Closed-form bounds for chrysene in the Hubbard model

The molecule is C₁₈H₁₂, with the SMILES c1ccc2c(c1)ccc1c3ccccc3ccc21. Its 18 carbons, numbered in that order, have one π orbital each, and the 21 bonds are 1–2–3–4–5–6, 7–8–…–18, 1–6, 4–18, 5–7, 9–18 and 10–15. The Hamiltonian is H = −t Σ hᵢⱼ + U Σ nᵢ↑nᵢ↓, where hᵢⱼ = Σσ (c†ᵢσ cⱼσ + h.c.) hops along a bond. Here t = 1 and U = 6, so energies are in units of t.

We bracket E₀, the lowest energy of this finite lattice model with 18 π electrons, from the bond graph and its spectrum. Working figures are rounded, while bounds come from interval arithmetic.

Bounds are rounded outwards (lower ones down, upper ones up), and working figures to the nearest. Gaps and percentages come from the printed bounds, and a percentage after “at least” is rounded down.

The graph is bipartite, with the nine atoms 1, 3, 5, 8, 10, 12, 14, 16 and 18 on one sublattice and nine on the other, so by Lieb's theorem the ground state has spin 0. Its adjacency matrix A has no zero eigenvalues, and the eigenvalues are ±x, where y = x² solves y⁹ − 21y⁸ + 180y⁷ − 824y⁶ + 2214y⁵ − 3605y⁴ + 3533y³ − 1990y² + 577y − 64 = 0. So x = 2.4990, 2.1665, 1.7008, 1.5398, 1.2858, 1.2164, 0.8753, 0.7923 and 0.5201. Dropping the repulsion gives E₀ ≥ −2Σx ≥ −25.193.

At half filling the repulsion equals 3Σ(nᵢ − 1)². Shared equally among each atom's bonds, it leaves 21 dimers, whose lowest states are singlets at w/2 − √(w²/4 + 4), with w the mean of 6/degree over the two ends.

degrees | bonds | w | energy ≥
2 and 2 | 8 | 3 | −1.0000
2 and 3 | 8 | 5/2 | −1.1085
3 and 3 | 5 | 2 | −1.2361

These add up to −23.0485. Give each atom all of its repulsion and half of each hop. Its d neighbours act as one orbital with hopping √d/2, so that star's lowest energy is 1.5 − √(2.25 + d). With 12 of degree 2 and six of degree 3, E₀ ≥ −12×0.5616 − 6×0.7913 = −11.4870.

Langer and Mattis's bound splits H − 27 by spin, into two copies of Tσ + 1.5Σsᵢ(nᵢσ − ½), where Tσ is one spin's hopping and sᵢ = 2nᵢ,−σ − 1 = ±1 is conserved. With s the diagonal matrix of those signs, each is at least −½tr√(A² + 2.25 − 1.5(As + sA)). Changing sign on one sublattice reverses only the last term, so by concavity it can be dropped:
E₀ ≥ 27 − tr√(A² + 2.25) ≈ 27 − 2(2.9146 + 2.6351 + 2.2678 + 2.1496 + 1.9757 + 1.9312 + 1.7367 + 1.6964 + 1.5876) = −10.7894, and the certified bound is E₀ ≥ −10.790.

For upper bounds, let the two spins fill the negative levels of −A with opposite staggered potentials ±Δ. At Δ = 2.6, with ω = √(x² + Δ²), each eigenvalue ±x contributes −x²/ω to the hopping energy and Δ/ω to the total staggered moment.

x | eigenvalues | ω | x²/ω | Δ/ω
2.4990 | 2 | 3.606 | 1.732 | 0.721
2.1665 | 2 | 3.384 | 1.387 | 0.768
1.7008 | 2 | 3.107 | 0.931 | 0.837
1.5398 | 2 | 3.022 | 0.785 | 0.860
1.2858 | 2 | 2.901 | 0.570 | 0.896
1.2164 | 2 | 2.870 | 0.516 | 0.906
0.8753 | 2 | 2.743 | 0.279 | 0.948
0.7923 | 2 | 2.718 | 0.231 | 0.957
0.5201 | 2 | 2.652 | 0.102 | 0.980

The hopping energy is −13.066, and the moment per atom is m = 0.8748. Each atom's double occupancy is (1 − mᵢ²)/4, and uneven moments only lower the total, so this spin-density wave's repulsion is at most 27(1 − m²) ≈ 6.338, and E₀ ≤ −6.728. A self-consistent unrestricted determinant reaches −6.740, with |n↑ − n↓| = 0.89 (1, 2, 3, 6, 7, 8, 11, 12, 13, 14, 16, 17) and 0.84 (4, 5, 9, 10, 15, 18) on the atoms in brackets.

A product of singlets puts the six-electron ground state on the hexagons {1, 2, 3, 4, 5, 6} and {9, 10, 15, 16, 17, 18} (at most −2.6485 each) and the two-electron one on 7–8, 11–12 and 13–14 (3 − √13 = −0.6056 each). The other six bonds average to zero, so E₀ ≤ −7.113.

With the product of singlets, −10.790 ≤ E₀ ≤ −7.113, a gap of 52% of that state's binding energy from separate atoms. A matrix-product state of bond dimension 200 reaches −8.597, so at least 40% of that gap is on the upper side. Redoing the closed-form constructions at other U, with Δ retuned (to 0, the free determinant, for U ≤ 2), gives:

U | E₀ ≥ | ≤ spin-density wave | ≤ product of singlets | gap to the best of these
0.5 | −23.067 | −22.942 | −19.847 | 0.54%
1 | −21.183 | −20.692 | −17.886 | 2.4%
2 | −18.050 | −16.192 | −14.527 | 11%
4 | −13.645 | −9.665 | −9.822 | 39%
8 | −8.837 | −5.131 | −5.512 | 60%
16 | −4.974 | −2.609 | −2.859 | 74%